Euler–Rayleigh sums for a confined well in two dimensions

A particle in two dimensions is kept in r < 1, with ψ = 0 at r = 1. It has H = p² − λv, with ħ = 1 and v = (1 − r²)². Enclose the coupling λ₁ above which it has a negative level with angular momentum ℓ = 1. Also bound the next such coupling λ₂ with the same symmetry.

Bounds are rounded outwards (lower ones down, upper ones up). Gaps and percentages come from the rounded numbers as printed.

Writing ψ = re^(iθ)f(r) makes f a radial function in 4 dimensions, with ∇²f = f″ + 3f′/r and weight r³. The wall sets f(1) = 0. The regular solution of −∇²f = λvf is Σ(−λ)ᵏfₖ, with f₀ = 1, and each rⁿ in vfₖ puts rⁿ⁺²/((n + 2)(n + 4)) into fₖ₊₁. With cₖ = fₖ(1), Σ(−λ)ᵏcₖ is entire of order ½ and equals Π(1 − λ/λⱼ). Newton's identities give sₖ = Σλⱼ⁻ᵏ, and sₖ^(−1/k) < λ₁ < sₖ₋₁/sₖ.

Order 1:
  f₁ = r²/8 − r⁴/12 + r⁶/48
  c₁ = 1/8 − 1/12 + 1/48 = 1/16
  s₁ = c₁ = 1/16
so λ₁ ≥ 16.

Order 2:
  f₂ = r⁴/192 − r⁶/144 + r⁸/256 − r¹⁰/960 + r¹²/8064
  c₂ = 1/192 − 1/144 + 1/256 − 1/960 + 1/8064 = 101/80640
  s₂ = c₁s₁ − 2c₂ = 1/256 − 101/40320 = 113/80640
so λ₁ ≥ 26.7 and λ₁ ≤ 44.7.

Order 3:
  f₃ = r⁶/9216 − r⁸/4608 + 53r¹⁰/276480 − 13r¹²/138240 + 493r¹⁴/18063360 − 13r¹⁶/2903040 + r¹⁸/2903040
  c₃ = 1/9216 − 1/4608 + 53/276480 − 13/138240 + 493/18063360 − 13/2903040 + 1/2903040 = 667/54190080
  s₃ = c₁s₂ − c₂s₁ + 3c₃ = 113/1290240 − 101/1290240 + 667/18063360 = 167/3612672
so λ₁ ≥ 27.86 and λ₁ ≤ 30.32.

So 27.86 ≤ λ₁ ≤ 30.32, a gap of 8.8% of λ₁ itself. Numerically (uncertified) λ₁ ≈ 28.090. On the same scale the lower bounds 16.00, 26.70 and 27.86 miss it by 43%, 4.9% and 0.82%, and the upper bounds 44.70 and 30.32 by 59% and 7.9%.

Removing the first term from s₂, which works best, gives λ₂ ≥ (113/80640 − 1/30.32²)^(−1/2) ≥ 56.4, against about 100.4 (uncertified).